Raising a lower bound a few operators at a time: 8 electrons in 6 orbitals of the molecule O=[SH2] with its O–S bond stretched to 1.90 Å

The molecule H₂OS (SMILES O=[SH2]), with its O–S bond stretched from 1.46 to 1.90 Å. Its heavy atoms lie in the xy plane. Bond lengths in Å: S–H4 1.42. We keep 8 electrons in 6 delocalized RHF/cc-pVDZ orbitals, named by their main parts, and freeze the other 18. Filled in the mean field: 1 = σ(O–S) + σ(S–H4), 2 = σ(O–S) − σ(S–H4), 3 = p(O) − pz(O), 4 = p(O) + pz(O). Empty: 5 = σ*(O–S), 6 = σ*(S–H4).

Let a_p and b_p remove an up and a down electron from orbital p, and E_pq = a_p†a_q + b_p†b_q. Then H = Σ h_pq E_pq + ½ Σ (pq|rs) (E_pq E_rs − δ_qr E_ps) is defined by these rounded integrals, with h_pq = h_qp and (pq|rs) = (qp|rs) = (rs|pq). Any others are set to zero. That can drop small repulsion integrals. With that and the rounding, this H is only a model of the active space. Energies are in millihartree.
h11 = −3260, h22 = −3312, h33 = −3828, h44 = −3798, h55 = −3568, h66 = −2258, h12 = −352, h13 = −26, h14 = −138, h15 = −166, h16 = −187, h23 = 11, h24 = 99, h25 = −500, h26 = 30, h34 = −3, h36 = 27, h45 = −45, h46 = 161, h56 = −1
(11|11) = 552, (11|22) = 429, (11|33) = 291, (11|44) = 302, (11|55) = 351, (11|66) = 481, (22|22) = 461, (22|33) = 383, (22|44) = 384, (22|55) = 435, (22|66) = 387, (33|33) = 756, (33|44) = 668, (33|55) = 609, (33|66) = 231, (44|44) = 726, (44|55) = 599, (44|66) = 245, (55|55) = 627, (55|66) = 285, (66|66) = 510
(12|12) = 91, (14|14) = 16, (15|15) = 40, (16|16) = 90, (23|23) = 14, (24|24) = 23, (25|25) = 104, (26|26) = 54, (34|34) = 36, (35|35) = 31, (45|45) = 31, (46|46) = 15, (56|56) = 10
(11|12) = −38, (11|14) = −20, (11|15) = −46, (11|16) = 20, (11|24) = 34, (11|25) = −42, (11|26) = 26, (11|46) = 18, (11|56) = −25, (22|12) = 39, (22|15) = −12, (22|16) = 28, (22|26) = −20, (33|12) = 93, (33|14) = 45, (33|15) = 72, (33|16) = 21, (33|24) = −46, (33|25) = 159, (33|36) = −11, (33|45) = 14, (33|46) = −55, (44|12) = 84, (44|14) = 49, (44|15) = 70, (44|16) = 17, (44|24) = −50, (44|25) = 153, (44|45) = 16, (44|46) = −61, (55|12) = 93, (55|14) = 36, (55|15) = 52, (55|16) = 38, (55|24) = −31, (55|25) = 127, (55|26) = −14, (55|45) = 12, (55|46) = −43, (66|12) = −73, (66|14) = −34, (66|15) = −29, (66|16) = −35, (66|24) = 33, (66|25) = −57, (66|26) = 36, (66|46) = 31, (66|56) = −15
(12|14) = 29, (12|16) = 39, (12|24) = −21, (12|25) = 29, (12|26) = −26, (12|46) = −19, (14|16) = 13, (14|25) = 19, (14|45) = 11, (14|46) = −10, (15|16) = −23, (15|24) = −10, (15|25) = 53, (15|46) = −10, (16|25) = −10, (16|26) = −51, (16|46) = −19, (23|35) = 16, (24|25) = −23, (24|45) = 13, (24|46) = 11, (25|26) = 14, (25|46) = −23, (26|46) = 13, (26|56) = −16

E₀ is the lowest energy of this finite-basis H for N↑ = 4 up and N↓ = 4 down electrons. Write u_p = a_p†a_p and d_p = b_p†b_p for the occupations. ⟨H⟩ is linear in the moments, the expectation values of normal-ordered products, which make up the reduced density matrices (RDMs). As H is real, we can take the state to be real, so that a product and its adjoint have the same moment. We also average every state over exchanging up and down, so that ⟨d1⟩ = ⟨u1⟩ and so on. Minimizing ⟨H⟩ over all values of the moments that meet a chosen set of necessary conditions is a semidefinite program, and gives a lower bound (the variational 2-RDM method, or bootstrap).

The N-representability conditions that we impose are:
- Sum rules: ⟨(N↑ − 4)X⟩ = ⟨(N↓ − 4)X⟩ = 0, where X is 1, a_p†a_q or b_p†b_q.
- Box bounds: a product of occupations has a moment between 0 and 1, and any other moment is within ±0.5.
- ⟨A†A⟩ ≥ 0 for each single operator A that is a product of one or two creators or annihilators.
- The square O†O has ⟨O†O⟩ ≥ 0 for every real combination O of the operators in a chosen basis, so that their moment matrix ⟨A†B⟩ is positive semidefinite. It has a block for each way of changing N↑ and N↓, up to exchanging them: a†a (with b†b and 1), a†b, aa, ba, a†a†, a†b†, a and a†. Complete blocks give the P (pair), Q (hole pair) and G (particle–hole) conditions.

This H is small enough to diagonalize, so we do that first. To make a trial state, we take the main kets of the exact lowest state, and optimize and round their amplitudes. This trial state, which we don't normalize, gives an upper bound. In its kets, pq creates the singlet pair a_p†b_q† + a_q†b_p†, and pp creates a_p†b_p†.
ψ = 200|11 22 33 44⟩ − 28|11 22 33 45⟩ − 17|11 33 44 55⟩ − 16|11 22 44 55⟩ − 13|22 33 44 66⟩ − 11|11 22 33 55⟩ − 9|11 33 44 66⟩ − 9|12 33 44 66⟩ − 8|11 22 36 44⟩ + 8|12 33 44 55⟩ − 5|22 33 44 55⟩ + 4|11 25 33 46⟩ − 4|11 26 33 44⟩ − 4|11 33 44 56⟩ − 4|14 22 33 66⟩ − 3|11 22 33 46⟩ + 3|11 24 33 66⟩ + 3|22 33 44 56⟩ − 2|11 22 33 66⟩ + 2|11 25 33 44⟩ − 2|11 25 36 44⟩ + 2|11 33 45 66⟩ − 2|15 22 33 44⟩ + 2|22 33 45 66⟩ + 2|33 44 55 66⟩ + |11 22 36 45⟩ + |11 22 46 55⟩ − |11 25 33 66⟩ + |11 26 33 55⟩ − |12 33 44 56⟩ + |12 33 45 66⟩ + |12 44 55 66⟩ − |14 25 33 66⟩ + |15 22 33 46⟩ + |22 33 55 66⟩ + |22 44 55 66⟩ + |26 33 44 55⟩
Its energy is U ≈ −16477.271, and its correlation energy, counted from the determinant of its most occupied natural orbitals, is 36. The orbitals hold 1.98, 1.97, 1.98, 1.95, 0.08 and 0.03 electrons, each rounded separately. By the gap we mean U minus the lower bound, and by a gain or loss a rise or fall of the lower bound. We also solve with complete blocks beforehand, and use that bound and E₀ to judge our progress and decide when to stop.

We start with the operators that come nearest to annihilating ψ, those whose ⟨A†A⟩ in ψ is under 0.1 times its average over all states with this number and spin:
Block a†a: all but the constant, u1, u2, u3, u4, a5†a1, a5†a2, a5†a3, a5†a4, a6†a1, a6†a2, a6†a3, a6†a4, a6†a5, d1, d2, d3, d4, b5†b1, b5†b2, b5†b3, b5†b4, b6†b1, b6†b2, b6†b3, b6†b4 and b6†b5
Block a†b: all but a4†b1, a4†b2, a4†b3, a5†b1, a5†b2, a5†b3, a5†b4, a6†b1, a6†b2, a6†b3, a6†b4 and a6†b5
Block aa: all but a2a1, a3a1, a4a1, a3a2, a4a2 and a4a3
Block ba: all but b1a1, b2a1, b3a1, b4a1, b1a2, b2a2, b3a2, b4a2, b1a3, b2a3, b3a3, b4a3, b1a4, b2a4, b3a4 and b4a4
Block a†a†: all but a2†a6†, a4†a6† and a5†a6†
Block a†b†: all but a4†b5†, a4†b6†, a5†b4†, a5†b5†, a5†b6†, a6†b4†, a6†b5† and a6†b6†
Block a: a5, a6
Block a†: all but a5† and a6†
The bound is then −17661.

At each step we look for single operators or small groups that would rule out the current minimizer, and shortlist them, mainly by cheap estimates that use ψ. We try each candidate by solving again, and keep the one that raises the bound most per operator. Those that we show or work through are picked afterwards: the winner, and a sample that favours large gains and violations. Choices are made before rounding, and ties or very near ties are broken arbitrarily. Gains, losses and computed bounds follow from the rounded gaps, so a very small gain or loss shows as zero. Moments, matrix entries, weights and other diagnostics are each rounded from unrounded values, so they can disagree in the last digits, or show as zero when small. Numbers are computed in floating point unless they are called proved. Proved bounds are rounded outwards, and the windows between them come from the printed numbers, as do percentages. By the minimizer we mean the optimal moments, taken near their analytic centre if they aren't unique.

In tables, O combines the new operators, and perhaps some already in the basis, so that its square has a negative average at the minimizer.

Steps 1 to 3, showing only what we keep:
step | gap | add | O | ⟨O†O⟩ | in ψ | gain
1 | 1184 | a5†a2 | a5†a2 − 0.7 b1†b6 + 0.7 b2†b5 − 0.6 a4†a2 | −1.6 | 0.72 | 419
2 | 765 | a6†b6† | a6†b6† + 0.7 a1†b1† + 0.7 a4†b4† | −1.4 | 0.88 | 358
3 | 407 | a5†a1 | a5†a1 + 0.8 b1†b5 − 0.7 b4†b6 | −1.0 | 0.91 | 132

Step 4. The gap is 274.8. We try 30 candidates, and show 13.
(a) The minimizer has ⟨a4†a6⟩ = −0.48 (−0.01 in ψ; coefficient 644 in ⟨H⟩, counting every term with this moment), ⟨a4†b4†b5a5⟩ = −0.5 (−0.05 in ψ; coefficient 62 in ⟨H⟩), ⟨u4d5⟩ = 0.21 (0.04 in ψ), ⟨u4⟩ = 0.78, ⟨u5⟩ = 0.43, ⟨u6⟩ = 0.45, ⟨u5d6⟩ = 0.28, ⟨d5a4†a6⟩ = 0.00 and ⟨a4†b6†b5a5⟩ = 0.00. For O = a5†b4 + a5†b6 − 0.9 a4†b5,
⟨O†O⟩ = [⟨u4⟩ − ⟨u4d5⟩] + [⟨u6⟩ − ⟨u5d6⟩] + 0.81[⟨u5⟩ − ⟨u4d5⟩] + 2[⟨a4†a6⟩ − ⟨d5a4†a6⟩] + 1.8⟨a4†b4†b5a5⟩ + 1.8⟨a4†b6†b5a5⟩ = 0.57 + 0.17 + 0.18 − 0.96 − 0.90 + 0.00 = −0.94, against 0.84 in ψ.
Adding a5†b4 gains 57.0.
(b) The minimizer has ⟨u5⟩ = 0.43 (0.04 in ψ) and ⟨u6⟩ = 0.45 (0.02 in ψ). For A = a4†b2†, B = a6†b5†, C = a1†b1† and D = a3†b5†,
⟨A†A⟩ = 1 − ⟨u2⟩ − ⟨u4⟩ + ⟨u2d4⟩ = 0.06
⟨A†B⟩ = ⟨a2†b4†b6a5⟩ = 0.23, ⟨B†B⟩ = 1 − ⟨u5⟩ − ⟨u6⟩ + ⟨u5d6⟩ = 0.40
⟨A†C⟩ = ⟨a1†b1†b4a2⟩ = 0.00, ⟨B†C⟩ = ⟨a1†b1†b6a5⟩ = 0.18, ⟨C†C⟩ = 1 − 2⟨u1⟩ + ⟨u1d1⟩ = 0.04
⟨A†D⟩ = ⟨a2†b4†b3a5⟩ = 0.01, ⟨B†D⟩ = −⟨a3†a6⟩ + ⟨d5a3†a6⟩ = 0.19, ⟨C†D⟩ = ⟨a1†b1†b5a3⟩ = 0.00, ⟨D†D⟩ = 1 − ⟨u3⟩ − ⟨u5⟩ + ⟨u3d5⟩ = 0.05
So O = A − B + 0.9C + 0.9D has ⟨O†O⟩ = −0.58, against 0.83 in ψ.
Adding a6†b5† gains 34.4.
Gains from other candidates: the constant → 29.2; a6†a2 → 33.8; d3 → 32.1; d4 → 66.7; a2†a6† → 23.5; a5†a6† → 43.8; a4†b5† → 62.3; a4†b5† and a6†b5† → 116.6; a5†b4† → 62.3; a5†b5† → 74.2; a5†b6† → 34.4.
We keep a5†b5†, which puts a pair into σ*(O–S).

The dual solution is a certificate: it writes ⟨H⟩ as the bound plus nonnegative terms, such as weighted squares. A term's slack is its value in ψ, so the slacks add up to the gap and show where the bound, or ψ, falls short. In a tight certificate, an operator's square can therefore have a large weight only if the operator nearly annihilates ψ. A certificate's split into squares isn't unique, so squares that we quote in different places can come from different splits. If a square averages to −v at the minimizer, forcing it up to zero should raise the bound by about kv²/2, where k is its stiffness. A new operator often gains more than that, since it allows other squares too. One extra solve gives the stiffness of every square: 1/k = gᵀ(∇²Φ)⁻¹g, where g is the gradient of that average with respect to the independent moments, and Φ = −μ Σ log det is the interior-point solver's barrier, summed over the blocks and scalar inequalities, at the central path's point with μ = gap/200. These estimates can be a poor guide, so we leave them out at steps where box bounds account for much of the gap.

Step 5. The gap is 200.6. We try 30 candidates, and show 10.
Slack in each block or other part of the certificate, leaving out any that rounds to zero: box bounds 25, a†a 125, a†b 8, ba 2, a†a† 3, a†b† 38.
(a) The minimizer has ⟨d4a2†a5⟩ = −0.32 (0.01 in ψ; coefficient 612 in ⟨H⟩), ⟨u5⟩ = 0.40 (0.04 in ψ), ⟨u2d4⟩ = 0.63 (0.96 in ψ), ⟨u2⟩ = 0.79, ⟨u4⟩ = 0.76, ⟨u4d5⟩ = 0.16 and ⟨a2†a5⟩ = 0.12. For O = a4†b5† + 0.9 a4†b2†,
⟨O†O⟩ = [1 − ⟨u4⟩ − ⟨u5⟩ + ⟨u4d5⟩] + 0.81[1 − ⟨u2⟩ − ⟨u4⟩ + ⟨u2d4⟩] + 1.8[⟨d4a2†a5⟩ − ⟨a2†a5⟩] = 0.00 + 0.06 − 0.79 = −0.73, against 0.021 in ψ.
Adding a4†b5† would give the enlarged matrix the lowest eigenvalue −0.42, whose eigenvector's square has stiffness 850, which suggests a gain of 75. It gains 64.4.
(b) The minimizer has ⟨a4†a6⟩ = −0.48 (−0.01 in ψ; coefficient 644 in ⟨H⟩) and ⟨d4a2†a5⟩ = −0.32 (0.01 in ψ; coefficient 612 in ⟨H⟩). For A = a4†b5†, B = a4†b2† and C = a6†b5†,
⟨A†A⟩ = 1 − ⟨u4⟩ − ⟨u5⟩ + ⟨u4d5⟩ = 0
⟨A†B⟩ = −⟨a2†a5⟩ + ⟨d4a2†a5⟩ = −0.44, ⟨B†B⟩ = 1 − ⟨u2⟩ − ⟨u4⟩ + ⟨u2d4⟩ = 0.08
⟨A†C⟩ = −⟨a4†a6⟩ + ⟨d5a4†a6⟩ = 0.48, ⟨B†C⟩ = ⟨a2†b4†b6a5⟩ = 0.23, ⟨C†C⟩ = 1 − ⟨u5⟩ − ⟨u6⟩ + ⟨u5d6⟩ = 0.39
So O = A + 0.8B − 0.6C has ⟨O†O⟩ = −1.3, against 0.33 in ψ.
Adding a4†b5† and a6†b5† would give eigenvalue −0.72 and stiffness 450, so we expect 117. They gain 121.2, and separately they gain 64.4 and 29.5.
Gains from other candidates: u1, d1 and b6†b4 → 71.1; u4 → 54.8; d4 → 57.9; b6†b4 → 43.8; a5†b4 → 33.9; a5†a6† → 50.1; a5†b4† and a5†b6† → 121.2; a6†b4† → 29.7.
We keep a4†b5†, which puts a pair into p(O) + pz(O) and σ*(O–S). To see why a4†b5† and a5†b5† go together, note that a4†b5†|11 22 33 45⟩ = −a5†b5†|11 22 33 44⟩. These kets have amplitudes −28 and 200 in ψ, so they cancel in a4†b5† − 0.14 a5†b5†. Its square averages to 0.0015 in ψ, against 0.020 for a4†b5† alone. The new certificate has a4†b5† in the square of a4†b5† + 0.87 a4†b2† + 0.49 a4†b1† + 0.34 a6†b2† + …, with weight 130, and its cross terms with a4†b5† supply 226 of the coefficient 612 of ⟨d4a2†a5⟩ in ⟨H⟩.

Step 6. The gap is 136.2. We try 29 candidates, and show 8.
Slack by part: box bounds 25, single operators 2, a†a 70, a†b 4, ba 1, a†a† 3, a†b† 31.
Terms with most slack, taking at most one from each block: the square of b2†b5 + 0.87 a5†a2 − 0.84 d6 − 0.7 b4†b6 + … with weight 69 has 51; 44(0.5 + ⟨u2a4†a6⟩) has 22; the square of a1†b1† + 0.74 a2†b2† + 0.67 a6†b6† − 0.52 a2†b1† + … with weight 95 has 21.
(a) The minimizer has ⟨a4†a6⟩ = −0.49 (−0.01 in ψ; coefficient 644 in ⟨H⟩), ⟨u5⟩ = 0.48 (0.04 in ψ), ⟨u4⟩ = 0.73, ⟨u6⟩ = 0.29, ⟨u4d5⟩ = 0.32, ⟨u5d6⟩ = 0.19 and ⟨d5a4†a6⟩ = −0.03. For O = a4†b5† − 0.7 a6†b5†,
⟨O†O⟩ = [1 − ⟨u4⟩ − ⟨u5⟩ + ⟨u4d5⟩] + 0.49[1 − ⟨u5⟩ − ⟨u6⟩ + ⟨u5d6⟩] − 1.4[⟨d5a4†a6⟩ − ⟨a4†a6⟩] = 0.11 + 0.21 − 0.64 = −0.32, against 0.47 in ψ.
Adding a6†b5† would give eigenvalue −0.44 and stiffness 510, so we expect 49. It gains 56.8.
(b) The minimizer has ⟨d1a4†a6⟩ = −0.5 (−0.01 in ψ; coefficient 72 in ⟨H⟩), ⟨u1a4†a6⟩ = −0.49 (−0.01 in ψ; coefficient 20 in ⟨H⟩), ⟨u1⟩ = 0.85, ⟨u4u6⟩ = 0.14 and ⟨a4†b6†b4a6⟩ = 0.06. For O = a4†a6 + b4†b6 + 0.9 d1,
⟨O†O⟩ = 2[⟨u6⟩ − ⟨u4u6⟩] + 0.81⟨u1⟩ + 2⟨a4†b6†b4a6⟩ + 1.8⟨d1a4†a6⟩ + 1.8⟨u1a4†a6⟩ = 0.30 + 0.69 + 0.12 − 0.90 − 0.88 = −0.67, against 0.76 in ψ.
Adding d1 would give eigenvalue −0.52 and stiffness 400, so we expect 54. It gains 40.8.
Gains from other candidates: u1 → 40.9; a6†a4 → 36.7; d4 → 34.2; a5†b4 → 29.2; a5†a6† → 46.5; a5†b4† → 7.8.
We keep a6†b5†, which puts a pair into σ*(O–S) and σ*(S–H4).

Step 7. The gap is 79.4. We try 29 candidates, and show 9.
Terms with most slack: the square of u6 − b2†b5 − 0.96 b1†b5 + 0.93 a4†a6 + … with weight 68 has 27; the square of a2†b2† − 0.86 a1†b2† + 0.68 a1†b5† − 0.66 a1†b1† + … with weight 94 has 14.
The minimizer has ⟨a4†b5†b4a5⟩ = −0.24 (0.02 in ψ; coefficient 62 in ⟨H⟩) and ⟨u3u6⟩ = 0.20 (0.01 in ψ). For A = a3†a6, B = a4†a5, C = b4†b5 and D = u4,
⟨A†A⟩ = ⟨u6⟩ − ⟨u3u6⟩ = 0.034
⟨A†B⟩ = −⟨a3†a5†a6a4⟩ = −0.008, ⟨B†B⟩ = ⟨u5⟩ − ⟨u4u5⟩ = 0.27
⟨A†C⟩ = ⟨a3†b5†b4a6⟩ = 0.009, ⟨B†C⟩ = ⟨a4†b5†b4a5⟩ = −0.242, ⟨C†C⟩ = ⟨u5⟩ − ⟨u4u5⟩ = 0.27
⟨A†D⟩ = ⟨u4a3†a6⟩ = −0.173, ⟨B†D⟩ = ⟨a4†a5⟩ = −0.11, ⟨C†D⟩ = ⟨d4a4†a5⟩ = −0.13, ⟨D†D⟩ = ⟨u4⟩ = 0.71
So O = A + 0.8B + 0.7C + 0.5D has ⟨O†O⟩ = −0.11, against 0.077 in ψ.
Adding u4 would give eigenvalue −0.12 and stiffness 580, so we expect 4.2. It gains 6.5.
Other candidates:
add | lowest eigenvector of the enlarged matrix | eigenvalue −v | eigenvector's square in ψ | k | kv²/2 | gain
u1 | 0.4 u1 + 0.4 b3†b6 + 0.4 a3†a6 + 0.3 a4†a5 + … | −0.14 | 0.090 | 720 | 7.1 | 11.0
u2 | 0.5 b3†b6 + 0.4 a3†a6 + 0.4 u2 + 0.3 b4†b5 + … | −0.12 | 0.069 | 490 | 3.5 | 6.4
u3 | 0.5 b3†b6 + 0.5 a3†a6 + 0.4 u3 + 0.4 a4†a5 + … | −0.11 | 0.075 | 620 | 3.8 | 3.8
d1 | 0.4 d1 + 0.4 a3†a6 + 0.4 b3†b6 + 0.3 b4†b5 + … | −0.14 | 0.088 | 740 | 7.3 | 11.0
b5†b2 | 0.5 a4†a6 + 0.5 b4†b6 − 0.3 b5†b2 − 0.3 a5†a2 + … | −0.048 | 0.14 | 2300 | 2.6 | 6.1
a6†b1 | 0.6 a4†b6 − 0.5 a1†b4 + 0.3 a5†b6 + 0.3 a6†b1 + … | −0.041 | 0.059 | 2100 | 1.8 | 2.1
a5†a6† | 0.6 a3†a5† + 0.4 a1†a2† + 0.4 a5†a6† − 0.4 a2†a4† + … | −0.11 | 0.13 | 1100 | 6.7 | 11.2
a5†b4† | 0.6 a5†b4† + 0.6 a4†b5† − 0.2 a5†b5† + 0.2 a4†b2† + … | −0.19 | 0.008 | 1100 | 20 | 10.1
We keep a5†a6†, which puts a pair into σ*(O–S) and σ*(S–H4). The new certificate has a5†a6† in the square of a1†a2† + 0.5 a3†a5† − 0.37 a2†a4† + 0.24 a5†a6† + …, with weight 165, and its cross terms with a5†a6† supply 40 of the coefficient 108 of ⟨a3†a6⟩ in ⟨H⟩.

Step 8. The gap is 68.2. We try 30 candidates, and show 11.
Slack by part: single operators 2, a†a 26, a†b 5, ba 1, a†a† 9, a†b† 25.
(a) The minimizer has ⟨u5⟩ = 0.37 (0.04 in ψ), ⟨a4†b5†b4a5⟩ = −0.23 (0.02 in ψ; coefficient 62 in ⟨H⟩), ⟨u4⟩ = 0.71, ⟨u4d5⟩ = 0.24, ⟨u5d5⟩ = 0.13, ⟨a4†a5⟩ = −0.14 and ⟨d5a4†a5⟩ = 0.01. For O = a4†b5† + a5†b4† − 0.5 a5†b5†,
⟨O†O⟩ = 2[1 − ⟨u4⟩ − ⟨u5⟩ + ⟨u4d5⟩] + 0.25[1 − 2⟨u5⟩ + ⟨u5d5⟩] + 2⟨a4†b5†b4a5⟩ − 2[⟨d5a4†a5⟩ − ⟨a4†a5⟩] = 0.32 + 0.10 − 0.46 − 0.30 = −0.34, against 0.049 in ψ.
Adding a5†b4† would give eigenvalue −0.19 and stiffness 1100, so we expect 20. It gains 10.3.
(b) The minimizer has ⟨u6⟩ = 0.20 (0.02 in ψ), ⟨u1u2⟩ = 0.82 (0.98 in ψ), ⟨a1†a6⟩ = 0.047 (0.00 in ψ; coefficient −748 in ⟨H⟩), ⟨u1⟩ = 0.91, ⟨u2⟩ = 0.893, ⟨u2u6⟩ = 0.10 and ⟨u2a1†a6⟩ = −0.020. For O = a2†a6† − 0.9 a1†a2†,
⟨O†O⟩ = [1 − ⟨u2⟩ − ⟨u6⟩ + ⟨u2u6⟩] + 0.81[1 − ⟨u1⟩ − ⟨u2⟩ + ⟨u1u2⟩] − 1.8[⟨a1†a6⟩ − ⟨u2a1†a6⟩] = 0.007 + 0.014 − 0.121 = −0.100, against 0.009 in ψ.
Adding a2†a6† would give eigenvalue −0.092 and stiffness 2200, so we expect 9.3. It gains 10.1.
Gains from other candidates: u1 → 7.6; u3 → 3.9; d1 → 7.6; d4 → 7.7; b6†b4 → 6.0; a5†b4 → 2.8; a6†b1 → 2.0; b1a1, b4a1 and b1a4 → 2.4; a6†b4† → 8.5.
We keep a5†b4†, which puts a pair into p(O) + pz(O) and σ*(O–S). Note that a5†b4†|11 22 33 45⟩ = −a5†b5†|11 22 33 44⟩. These kets have amplitudes −28 and 200 in ψ, so they cancel in a5†b4† − 0.14 a5†b5†. Its square averages to 0.0015 in ψ, against 0.020 for a5†b4† alone. The new certificate has a5†b4† in the square of a6†b1† + 0.99 a5†b4† + 0.84 a2†b4† + 0.49 a4†b5† + …, with weight 55, and its cross terms with a5†b4† supply 54 of the coefficient 62 of ⟨a4†b5†b4a5⟩ in ⟨H⟩.

Step 9. The gap is 57.9. We try 32 candidates, and show 10.
add | eigenvector | −v | in ψ | k | kv²/2 | gain
u1, d4, b5†b2 | 0.4 d4 − 0.4 a4†a6 − 0.3 b4†b6 + 0.3 b2†b5 + … | −0.10 | 0.081 | 1900 | 10 | 21.8
u3, u4, d1, b5†b2 | 0.4 d1 + 0.3 d6 + 0.3 b4†b6 + 0.3 a4†a6 + … | −0.12 | 0.068 | 2600 | 19 | 33.2
u4, d1, b5†b2 | 0.4 u4 − 0.4 b4†b6 − 0.3 a4†a6 − 0.3 d1 + … | −0.10 | 0.080 | 1900 | 10 | 20.7
a5†a4 | 0.6 a2†a6 − 0.4 a2†a1 − 0.3 a5†a6 + 0.2 a5†a4 + … | −0.026 | 0.046 | 2500 | 0.8 | 2.3
d2, d4, b5†b2 | 0.4 a4†a6 − 0.4 d4 + 0.3 b4†b6 + 0.3 b1†b6 + … | −0.10 | 0.087 | 1500 | 7.5 | 20.7
b6†b4 | 0.6 b2†b5 + 0.4 a2†a5 − 0.3 b6†b4 − 0.2 a4†a6 + … | −0.038 | 0.063 | 2500 | 1.8 | 6.4
a4†b1 | 0.7 a4†b6 − 0.4 a4†b1 + 0.4 a1†b6 − 0.2 a1†b4 + … | −0.023 | 0.0053 | 990 | 0.3 | 0.8
a2†a6† | 0.7 a2†a6† − 0.5 a1†a2† − 0.3 a4†a5† + 0.2 a1†a5† + … | −0.070 | 0.0046 | 2300 | 5.6 | 7.9
a4†b6† | 0.6 a1†b1† + 0.5 a4†b6† − 0.3 a6†b1† − 0.2 a4†b4† + … | −0.056 | 0.010 | 1300 | 2.0 | 6.1
a6†b4† | 0.6 a1†b1† + 0.5 a6†b4† − 0.3 a1†b6† − 0.2 a4†b4† + … | −0.063 | 0.010 | 1200 | 2.4 | 6.6
We keep u3, u4, d1 and b5†b2. Note that d1|11 22 33 44⟩ = u3|11 22 33 44⟩. So this ket of ψ is annihilated by d1 − u3. Its square averages to 0.017 in ψ, against 1.0 for d1 alone. The new certificate has u3 in the square of d1 − 0.99 b2†b5 + 0.74 d6 − 0.53 u3 + 0.49 a4†a6 + …, with weight 208, and its cross terms with u3 supply −107 of the coefficient −220 of ⟨u3a4†a6⟩ in ⟨H⟩.

Step 10. The gap is 24.65. We try 30 candidates, and show 7.
Slack by part: a†a 12.0, a†b 1.7, ba 1.0, a†a† 0.9, a†b† 9.1.
add | eigenvector | −v | in ψ | k | kv²/2 | gain
a6†a4 | 0.5 b2†b5 + 0.5 a2†a5 − 0.4 b4†b6 − 0.1 a6†a4 + … | −0.014 | 0.015 | 15000 | 1.5 | 4.63
b6†b2 | 0.5 a2†a6 + 0.4 b4†b5 − 0.4 a1†a6 + 0.2 b6†b2 + … | −0.017 | 0.015 | 4000 | 0.58 | 1.58
b6†b4 | 0.5 b2†b5 + 0.4 a2†a5 − 0.4 a4†a6 − 0.1 b6†b4 + … | −0.014 | 0.014 | 15000 | 1.5 | 4.32
b1a1 | 0.7 b6a6 + 0.3 b6a2 + 0.3 b2a6 + 0.1 b1a1 + … | −0.0082 | 0.0084 | 13000 | 0.44 | 0.79
b2a2 | 0.7 b6a6 + 0.3 b5a5 + 0.3 b6a5 + 0.1 b2a2 + … | −0.018 | 0.015 | 1800 | 0.29 | 0.64
a2†a6† | 0.7 a2†a6† − 0.6 a1†a2† − 0.4 a4†a5† − 0.2 a1†a6† + … | −0.011 | 0.0024 | 9300 | 0.56 | 1.16
a4†b6† | 0.5 a4†b4† − 0.4 a4†b6† − 0.3 a6†b2† + 0.3 a6†b1† + … | −0.013 | 0.0047 | 4600 | 0.39 | 1.51
We keep a6†a4, which moves an electron from p(O) + pz(O) to σ*(S–H4).

Step 11. The gap is 20.02. We try 31 candidates, and show 6.
Terms with most slack: the square of b2†b5 − 0.8 d1 + 0.75 b1†b5 − 0.59 d6 + … with weight 243 has 5; the square of a2†b2† − 0.43 a2†b6† − 0.35 a1†b2† − 0.34 a2†b5† + … with weight 242 has 2.9; the square of b6a6 + 0.88 b6a2 + 0.88 b2a6 − 0.6 b6a1 + … with weight 30 has 1.0.
add | eigenvector | −v | in ψ | k | kv²/2 | gain
1 | 0.4 u4 − 0.3 d6 + 0.3 u5 − 0.6 + … | −0.0035 | 0.0025 | 100000 | 0.61 | 3.10
a6†a1 | 0.6 b1†b6 − 0.5 b1†b5 − 0.4 b2†b5 + 0.1 a6†a1 + … | −0.011 | 0.010 | 26000 | 1.6 | 2.37
a6†a5 | 0.6 b5†b6 + 0.5 a6†a5 − 0.3 b2†b5 − 0.2 b2†b4 + … | −0.013 | 0.014 | 1300 | 0.11 | 0.35
a5†b2, a5†b4, a6†b5 | 0.5 a5†b6 − 0.5 a5†b5 + 0.4 a4†b6 − 0.3 a2†b6 + … | −0.016 | 0.010 | 2600 | 0.33 | 0.91
a4†b6† | 0.4 a4†b3† − 0.4 a4†b6† + 0.4 a4†b4† + 0.3 a6†b1† + … | −0.0094 | 0.0028 | 4800 | 0.21 | 1.04
a5†b6† | 0.6 a2†b2† − 0.5 a1†b1† − 0.3 a2†b4† + 0.1 a5†b6† + … | −0.010 | 0.014 | 9100 | 0.46 | 0.97
We keep the constant.

Step 12. The gap is 16.92. We try 31 candidates, and show 8.
Slack by part: a†a 8.9, a†b 1.0, ba 1.1, a†a† 0.6, a†b† 5.3.
add | eigenvector | −v | in ψ | k | kv²/2 | gain
a6†a1 | 0.6 b1†b6 − 0.5 b1†b5 − 0.4 b2†b5 + 0.1 a6†a1 + … | −0.010 | 0.0081 | 27000 | 1.4 | 2.20
a6†a5 | 0.5 b5†b6 + 0.5 a6†a5 − 0.3 b2†b6 − 0.3 b2†b5 + … | −0.012 | 0.012 | 2000 | 0.14 | 0.38
b5†b3 | 0.7 b5†b6 + 0.5 a3†a5 − 0.3 a3†a6 + 0.1 b5†b3 + … | −0.0053 | 0.0069 | 4200 | 0.06 | 0.26
b6†b1 | 0.5 a1†a6 − 0.5 a1†a5 − 0.4 a2†a6 + 0.1 b6†b1 + … | −0.0090 | 0.0077 | 23000 | 0.93 | 1.79
b2a2 | 0.7 b6a6 + 0.4 b5a5 − 0.2 b5a2 + 0.1 b2a2 + … | −0.013 | 0.013 | 2800 | 0.24 | 0.59
a2†a6† | 0.6 a4†a5† − 0.6 a2†a6† + 0.2 a1†a6† − 0.2 a2†a5† + … | −0.0054 | 0.0010 | 14000 | 0.20 | 0.49
a4†a6† | 0.5 a4†a6† − 0.4 a3†a5† + 0.4 a1†a4† + 0.4 a2†a4† + … | −0.0045 | 0.0021 | 8200 | 0.08 | 0.24
a5†b6† | 0.6 a1†b1† − 0.5 a2†b2† + 0.3 a2†b4† − 0.1 a5†b6† + … | −0.010 | 0.011 | 18000 | 0.90 | 1.17
We keep a6†a1, which moves an electron from σ(O–S) + σ(S–H4) to σ*(S–H4). Note that b1†b6|22 33 44 66⟩ = a6†a1|11 22 33 44⟩. These kets have amplitudes −13 and 200 in ψ, so they cancel in b1†b6 + 0.065 a6†a1. Its square averages to 0.0027 in ψ, against 0.0069 for b1†b6 alone.

Step 13. The gap is 14.72. We try 30 candidates, and show 10.
add | eigenvector | −v | in ψ | k | kv²/2 | gain
a5†a4 | 0.5 a2†a6 + 0.4 b3†b6 + 0.3 b4†b5 + 0.1 a5†a4 + … | −0.0069 | 0.0053 | 4800 | 0.11 | 0.44
a6†a2 | 0.6 b2†b6 − 0.5 b1†b6 + 0.3 b2†b5 + 0.1 a6†a2 + … | −0.010 | 0.0062 | 18000 | 0.90 | 2.10
a6†a5 | 0.5 a6†a5 + 0.4 b5†b6 − 0.4 b2†b6 − 0.3 b2†b5 + … | −0.013 | 0.011 | 2500 | 0.21 | 0.60
b5†b4 | 0.5 b2†b6 + 0.4 a3†a6 + 0.3 a4†a5 + 0.1 b5†b4 + … | −0.0061 | 0.0054 | 5900 | 0.11 | 0.42
b6†b2 | 0.6 a2†a6 + 0.3 a2†a5 + 0.3 b4†b5 + 0.1 b6†b2 + … | −0.0088 | 0.0091 | 15000 | 0.58 | 1.29
b6†b4 | 0.6 b2†b5 + 0.5 a2†a5 + 0.3 b1†b5 − 0.08 b6†b4 + … | −0.0038 | 0.0047 | 40000 | 0.29 | 1.73
a5†b2 | 0.4 a2†b5 + 0.4 a4†b5 + 0.4 a2†b6 − 0.1 a5†b2 + … | −0.0046 | 0.0050 | 8300 | 0.09 | 0.31
b2a2 | 0.8 b6a6 + 0.4 b5a5 − 0.2 b5a2 + 0.1 b2a2 + … | −0.015 | 0.014 | 3500 | 0.39 | 0.65
a2†a6† | 0.7 a4†a5† − 0.6 a2†a6† − 0.3 a2†a5† + 0.3 a1†a6† + … | −0.0050 | 0.00058 | 19000 | 0.24 | 0.56
a5†b6† | 0.6 a2†b2† − 0.4 a1†b1† − 0.3 a2†b4† + 0.09 a5†b6† + … | −0.0061 | 0.0071 | 19000 | 0.35 | 0.61
We keep a6†a2, which moves an electron from σ(O–S) − σ(S–H4) to σ*(S–H4).

Step 14. The gap is 12.62. We try 29 candidates, and show 8.
Slack by part: a†a 7.3, a†b 0.8, ba 0.7, a†a† 1.0, a†b† 2.8.
add | eigenvector | −v | in ψ | k | kv²/2 | gain
b5†b1 | 0.5 a2†a5 + 0.4 a1†a5 − 0.3 b4†b6 + 0.09 b5†b1 + … | −0.0018 | 0.0045 | 47000 | 0.08 | 0.52
b6†b4 | 0.6 b2†b5 + 0.5 a2†a5 + 0.3 b1†b5 − 0.08 b6†b4 + … | −0.0039 | 0.0046 | 43000 | 0.33 | 1.72
a5†b4 | 0.6 a4†b6 − 0.5 a5†b5 + 0.4 a4†b4 − 0.1 a5†b4 + … | −0.0053 | 0.0027 | 3600 | 0.05 | 0.10
b1a1 | 0.8 b6a6 + 0.3 b5a5 − 0.3 b5a2 + 0.09 b1a1 + … | −0.0065 | 0.0093 | 13000 | 0.27 | 0.37
b1a1, b2a2, b4a4 | 0.8 b6a6 + 0.5 b5a5 − 0.2 b5a2 − 0.2 b2a5 + … | −0.020 | 0.0066 | 2400 | 0.48 | 0.81
b2a2 | 0.8 b6a6 + 0.4 b5a5 − 0.3 b5a2 + 0.1 b2a2 + … | −0.011 | 0.013 | 4700 | 0.28 | 0.42
b2a2, b4a4 | 0.7 b6a6 + 0.5 b5a5 − 0.2 b5a2 − 0.2 b2a5 + … | −0.016 | 0.010 | 2100 | 0.27 | 0.48
a2†a6† | 0.6 a4†a5† − 0.6 a2†a6† + 0.4 a1†a6† − 0.3 a2†a5† + … | −0.0055 | 0.00058 | 27000 | 0.41 | 1.22
We keep b6†b4, which moves an electron from p(O) + pz(O) to σ*(S–H4).

Step 15. The gap is 10.90. We try 29 candidates, and show 11.
(a) The minimizer has ⟨u5⟩ = 0.056 (0.040 in ψ) and ⟨u6⟩ = 0.026 (0.015 in ψ). For A = a4†a5†, B = a1†a6† and C = a2†a6†,
⟨A†A⟩ = 1 − ⟨u4⟩ − ⟨u5⟩ + ⟨u4u5⟩ = 0.000
⟨A†B⟩ = ⟨a1†a6†a5a4⟩ = −0.0001, ⟨B†B⟩ = 1 − ⟨u1⟩ − ⟨u6⟩ + ⟨u1u6⟩ = 0.000
⟨A†C⟩ = ⟨a2†a6†a5a4⟩ = 0.0060, ⟨B†C⟩ = −⟨a1†a2⟩ + ⟨u6a1†a2⟩ = 0.005, ⟨C†C⟩ = 1 − ⟨u2⟩ − ⟨u6⟩ + ⟨u2u6⟩ = 0.008
So O = A + 0.8B − 0.8C has ⟨O†O⟩ = −0.011, against 0.0017 in ψ.
Adding a2†a6† would give eigenvalue −0.0060 and stiffness 27000, so we expect 0.49. It gains 1.24.
(b) The minimizer has ⟨a5†b5†b6a6⟩ = −0.0079 (0.002 in ψ; coefficient 20 in ⟨H⟩), ⟨a2†b5†b6a6⟩ = 0.0128 (0.001 in ψ; coefficient −64 in ⟨H⟩), ⟨a2†b2†b6a6⟩ = −0.066 (−0.044 in ψ; coefficient 108 in ⟨H⟩), ⟨u2d2⟩ = 0.97, ⟨u2d5⟩ = 0.039, ⟨u5d5⟩ = 0.028, ⟨u6d6⟩ = 0.0132, ⟨d2a2†a5⟩ = 0.020, ⟨d5a2†a5⟩ = 0.001 and ⟨a2†b2†b5a5⟩ = −0.094. For O = b6a6 + 0.6 b5a5 − 0.4 b5a2 + 0.1 b2a2,
⟨O†O⟩ = ⟨u6d6⟩ + 0.36⟨u5d5⟩ + 0.16⟨u2d5⟩ + 0.01⟨u2d2⟩ + 1.2⟨a5†b5†b6a6⟩ − 0.8⟨a2†b5†b6a6⟩ + 0.2⟨a2†b2†b6a6⟩ − 0.48⟨d5a2†a5⟩ + 0.12⟨a2†b2†b5a5⟩ − 0.08⟨d2a2†a5⟩ = 0.0392 (diagonal) − 0.0463 (cross terms) = −0.0071, against 0.016 in ψ.
Adding b2a2 would give eigenvalue −0.010 and stiffness 4800, so we expect 0.24. It gains 0.37.
Gains from other candidates: a6†a5 → 0.77; b5†b3 → 0.32; b6†b1 → 0.21; b6†b3 → 0.68; a5†b2 → 0.20; a5†b2, a6†b1 and a6†b2 → 0.99; b1a1 → 0.40; b1a1, b2a2 and b4a4 → 0.74; a4†a6† → 0.24.
We keep a2†a6†, which puts a pair into σ(O–S) − σ(S–H4) and σ*(S–H4). The new certificate has a2†a6† in the square of a1†a6† − 0.72 a2†a6† + 0.34 a4†a5† + 0.05 a3†a6† + …, with weight 268, and its cross terms with a2†a6† supply 21 of the coefficient 44 of ⟨a2†a3⟩ in ⟨H⟩.

Step 16. The gap is 9.66. We try 29 candidates, and show 6.
add | eigenvector | −v | in ψ | k | kv²/2 | gain
a6†a5 | 0.6 b2†b6 − 0.5 a6†a5 + 0.4 b2†b5 − 0.3 b5†b6 + … | −0.010 | 0.010 | 4500 | 0.23 | 0.68
d2 | 0.5 b1†b6 − 0.4 b1†b5 + 0.3 d2 − 0.3 + … | −0.0010 | 0.0025 | 81000 | 0.04 | 0.28
a5†b1, a5†b2, a6†b1 | 0.6 a2†b5 − 0.5 a1†b6 + 0.5 a1†b5 + 0.3 a2†b6 + … | −0.014 | 0.0057 | 6300 | 0.62 | 0.92
b1a1 | 0.8 b6a6 + 0.3 b5a5 − 0.2 b5a2 + 0.09 b1a1 + … | −0.0067 | 0.0090 | 13000 | 0.29 | 0.35
a4†a6† | 0.5 a4†a6† + 0.5 a4†a5† − 0.5 a3†a5† − 0.2 a1†a6† + … | −0.0049 | 0.0020 | 11000 | 0.13 | 0.36
a5†b6† | 0.5 a1†b1† − 0.5 a2†b2† + 0.4 a3†b5† − 0.09 a5†b6† + … | −0.0031 | 0.0052 | 23000 | 0.11 | 0.30
We keep a6†a5, which moves an electron from σ*(O–S) to σ*(S–H4).

Steps 17 to 20, showing only what we keep:
step | gap | add | O | ⟨O†O⟩ | in ψ | gain
17 | 8.98 | b6†b3 | (no short one found with round coefficients and a sizeable violation) | – | – | 0.61
18 | 8.37 | a6†b4† | a3†b4† + 0.9 a4†b4† − 0.8 a6†b4† − 0.6 a3†b3† + 0.1 a6†b5† | −0.011 | 0.0037 | 0.41
19 | 7.96 | b5†b4 | (no short one found with round coefficients and a sizeable violation) | – | – | 0.44
20 | 7.52 | a5†b2, a6†b1 | a1†b5 − a1†b6 + a2†b5 + 0.7 a2†b6 − 0.2 a5†b2 + 0.2 a6†b1 | −0.024 | 0.026 | 0.59

With 24 operators added, the bound is −16484.20 and the gap is 6.93. We stop here to keep the program small.

To judge what completing one block would gain, we can add up kv²/2 over the negative eigenvectors that it would have at the last minimizer:
block | lowest eigenvalue | Σ kv²/2 | gain
a†a | −0.0042 | 0.33 | 1.06
a†b | −0.0080 | 0.51 | 1.02
aa | 0.0029 | 0 | 0.00
ba | −0.013 | 0.17 | 0.68
a†a† | −0.0028 | 0.08 | 0.25
a†b† | −0.0027 | 0.10 | 0.25
Completing every block, which gives all of P, Q and G, would leave a gap of 4.42. Adding the T1 and T2 conditions as well, ⟨O†O + OO†⟩ ≥ 0 for every cubic O, would leave 0.656.

The sum-of-squares certificate for the conditions that we chose, rounded to rational numbers and verified in exact arithmetic, proves E₀ ≥ −16484.21. These are some of its main squares:
weight | operator | slack
602 | b1†b6 − 0.49 b2†b6 + 0.22 b1†b2 − 0.16 b1†b5 + … | 0.6
341 | b2†b5 − 0.67 d6 + 0.66 b1†b5 − 0.8 + … | 1.8
287 | a3†b3† + 0.13 a4†b4† + 0.11 a5†b5† + 0.07 a2†b2† + … | 0.1
262 | a1†b1† + 0.31 a2†b2† − 0.21 a5†b1† − 0.19 a1†b2† + … | 0.3
212 | a2†b2† + 0.36 a1†b2† − 0.29 a2†b6† − 0.25 a2†b5† + … | 0.5
139 | d6 − 0.76 u5 − 0.69 u4 + 0.89 + … | 1.0
Since b1†b6 puts an electron into the nearly full σ(O–S) + σ(S–H4), it nearly annihilates ψ, and its square averages to only 0.0069 there.

With the trial state, we have proved −16484.21 ≤ E₀ ≤ −16477.27, a window of 6.94, or 19% of ψ's correlation energy. Our earlier diagonalization gave E₀ ≈ −16477.90, so the lower bound is off by 6.31 and the upper by 0.63.